Relaxation rate of a birth–death process with stimulated and spontaneous emission

A count n = 0, 1, 2, … rises by one at rate b(n) = 16n²/(n² + 9) + 2(n + 1) (cooperative self-activation + stimulated and spontaneous emission) and falls by one at rate d(n) = n(n − 1) + n/(n + 4) (pairwise competition + Michaelis–Menten removal). Bound the generator's gap Δ, with no cut-off on n.

Bounds are rounded outwards (lower ones down, upper ones up), and the constant B in Hardy's inequality is rounded up. Percentages come from the printed bounds.

For any observable f, the differences f(n+1) − f(n) decay under a tridiagonal matrix whose row n is −d(n), a(n) = b(n) + d(n+1), −b(n+1). Constants drop out, so its lowest level is Δ. A positive trial vector with successive ratios v(n) gives Chen's Barta-type bound Δ ≥ inf κ(n), κ = a(n) − d(n)/v(n−1) − b(n+1)v(n).
With v = 1, κ = (2n⁷ + 20n⁶ + 92n⁵ + 348n⁴ + 526n³ − 1584n² − 5724n − 6120)/[(n + 5)(n + 4)(n² + 9)(n² + 2n + 10)], and runs −3.4, −3.19, −0.982, 1.83, 4.53, 7.01, …. Its least value is at n = 0, and gives no bound.

From π(n+1)/π(n) = b(n)/d(n+1), the equilibrium π runs 0.0038, 0.038, 0.090, 0.153, 0.196, 0.193, 0.150, 0.094, 0.049, 0.022, 0.0082, 0.0027, …, with median 5. Hardy's inequality gives Δ ≥ 1/(4B), where B is the largest product of a tail's probability and the resistance Σ1/(πb) between it and the median. From the unrounded π, the largest on each side are 0.00375 × 140 for n ≤ 0 and 0.177 × 0.467 for n ≥ 7. So Δ ≥ 1/(4 × 0.525) ≥ 0.476.

To force κ ≥ x, take p(n) = b(n+1)v(n) from the pivots p(n) = a(n) − x − b(n)d(n)/p(n−1). Long values of b, d and a are shown to five digits, but used unrounded:
n | b | d | a | p at x = 1.86, rounded down | at 1.87, up
0 | 2 | 0 | 2.2 | 0.34 | 0.33
1 | 5.6 | 0.2 | 119/15 | 2.77 | 2.67
2 | 142/13 | 7/3 | 1579/91 | 6.29 | 5.94
3 | 16 | 45/7 | 28.5 | 10.2 | 9.32
4 | 20.24 | 12.5 | 9179/225 | 14.1 | 11.8
5 | 404/17 | 185/9 | 4621/85 | 17.8 | 11.1
6 | 26.8 | 30.6 | 3819/55 | 21.5 | −6.31
7 | 856/29 | 469/11 | 7498/87 | 25.7 | –
8 | 2338/73 | 170/3 | 104.72 | 32.2 | –
9 | 34.4 | 945/13 | 4379/35 | 45.5 | –
10 | 3998/109 | 635/7 | 147.41 | – | –
As p(9) ≥ b(10), continue with v = 1. Then κ(10 + j) − 1.86 ≥ (100j⁷ + 7907j⁶ + 267997j⁵ + 5051449j⁴ + 57205963j³ + 389091514j² + 1469792370j + 2372471900)/[50(j + 15)(j + 14)(j² + 20j + 109)(j² + 22j + 130)] ≥ 0, so Δ ≥ 1.86. The pivot −6.31 shows that a finite block has a level at or below 1.87, so Δ ≤ 1.87.

The same two tests, with x optimized:
pivots kept | tail v | Δ ≥ | Δ ≤ | width over the best upper bound | seconds
2 | 1 | none | 2.02 | – | 0.3
4 | 1 | 0.452 | 1.908 | 78% | 0.4
6 | 1 | 1.825 | 1.876 | 2.7% | 0.4
7 | 1 | 1.8537 | 1.8689 | 0.82% | 0.4
9 | 1 | 1.86178 | 1.8635 | 0.092% | 0.3
11 | 1 | 1.86236 | 1.86251 | 0.0081% | 0.3
13 | 1 | 1.86240 | 1.86241 | <0.001% | 0.4

So 1.86240 ≤ Δ ≤ 1.86241, a width of under 0.001% of the upper bound. Hardy reaches 26% of that bound. The test function n has ⟨b⟩/Var n ≈ 21.8/3.90, about 3.00 times that bound (uncertified).